The terms of spin 1/2 of g⁵ with Coulomb repulsion on a sphere: a test of Hund's first rule by pair counting

Five electrons occupy the 18 states of one l = 4 shell, without spin–orbit coupling. With n_λ the number of pairs of orbital angular momentum λ,
H = 100 n₀ + 17 n₁ + 20 n₂ − 7 n₃ − n₄ − 17 n₅ − 6 n₆ − 18 n₇ + 20 n₈,
scaled and rounded from Coulomb repulsion on a sphere's surface, less its monopole part. Bound E, the lowest of the 136 terms of spin 1/2, and compare it with the term that Hund's rules pick.

Bounds are rounded outwards (lower ones down, upper ones up), the certificate's collected terms down, and the distance to Hund's term up. Gaps and percentages come from the printed numbers.

Hund's term ⁶N occurs once and contains the determinant with m = 4, 3, 2, 1, 0 up. That has n₁ = 1/3, n₃ = 127/99, n₅ ≈ 2.91 and n₇ ≈ 5.48, so, from the unrounded numbers, E(⁶N) ≈ −151.32. Likewise m = 4, 3, 2 up and m = 4, 3 down is a ²V state with n₅ = 27/26, n₆ = 5/6, n₇ = 129/26 and n₈ = 19/6, so E ≤ −48.6.

Minimizing ⟨H⟩ over mean n_λ ≥ 0, under conditions that every state obeys, bounds E from below. Of the 10 pairs, spin 1/2 makes Y = n₁ + n₃ + n₅ + n₇ = S(S + 1)/2 + 3·5·3/8 = 6 triplets. So E ≥ −132.0, at n₆ = 4 and n₇ = 6. The squares of the charge and spin multipoles of rank k ≤ 8 can't be negative: G_k = 5 + 2 Σ R_k n_λ ≥ 0 and G′_k = 15 + 2 (Σ_(λ odd) − 3 Σ_(λ even)) R_k n_λ ≥ 0, with the 6j symbol R_k = 9(−1)^λ{4 4 λ; 4 4 k}. With v particles unpaired (the seniority), the quasi-spin Casimir gives n₀ = (5 − v)(15 − v)/36. The levels divide into 1 with v = 1, 19 with v = 3 and 116 with v = 5, so n₀ ≤ 14/9.

Each step imposes the violated condition that raises the bound most. Bounds come from the unrounded minima.
1. G₂ = 5 + (1540 n₀ + 1309 n₁ + 883 n₂ + 334 n₃ − 230 n₄ − 665 n₅ − 791 n₆ − 392 n₇ + 784 n₈)/770 is −2.16 there. Imposing G₂ ≥ 0 gives E ≥ −117.2, at n₄ = 98/33, n₆ = 34/33 and n₇ = 6. In its place, G₃ (which was −2.3) would give −130.6.
2. G₄ = 5 + (2002 n₀ + 1001 n₁ − 299 n₂ − 949 n₃ − 467 n₄ + 581 n₅ + 721 n₆ − 784 n₇ + 196 n₈)/1001 is −0.343 there. Imposing G₄ ≥ 0 gives E ≥ −116.1, at n₃ ≈ 0.250, n₄ ≈ 2.65, n₆ ≈ 1.35 and n₇ ≈ 5.75.
Now all 17 hold. For a certificate, subtract the conditions with rounded multipliers, collect terms, and give all 10 pairs the lowest coefficient:
H ≥ H − 12.24 G₂ − 3.304 G₄ + 13.38 (Y − 6)
≥ −158.000 + 68.912 n₀ + 6.268 n₁ + 6.950 n₂ + 4.203 n₃ + 4.197 n₄ + 5.033 n₅ + 4.194 n₆ + 4.199 n₇ + 6.890 n₈
≥ −158.000 + 10·4.194 ≥ −116.1.

The best S = 1/2 vector in 226 determinants, with n_λ ≈ 0, 0.02, 0.27, 0.29, 1.03, 1.22, 1.68, 4.47, 1.01, gives E ≤ −88.2. Its excess of 27.9 over −116.1 comes from the certificate's terms (multiplier times value in the unrounded state), led by 12.24·1.14 for G₂ (50%), 3.304·2.80 for G₄ (33%), 2.696·1.01 for n₈ (10%), 0.839·1.22 for n₅ (4%) and 2.756·0.274 for n₂ (3%). The linear program (4 ms) leaves a gap of 44% of 63.2, that vector's distance to ⁶N. For O cubic in the fermion operators, O†O + OO† ≥ 0 has no three-body part. These T1 and T2 conditions (0.1 s) raise the bound to −100.7 (gap 20%).
So 50.6 ≤ E − E(⁶N) ≤ 63.2, with the lower bound from the run with T1 and T2, whose own certificate isn't printed. The terms of spin 1/2 obey Hund's first rule, as the sum rules already show.

Lower and upper bounds on the lowest term of each spin, measured from ⁶N:
S | how many | linear program | + T1, T2 | at most
5/2 | 12 | −16.0 | −5.7 | 0.0
3/2 | 78 | 15.6 | 29.1 | 38.8
1/2 | 136 | 35.2 | 50.6 | 63.2
The ground state has S = 5/2, and a change of spin costs at least 29.1.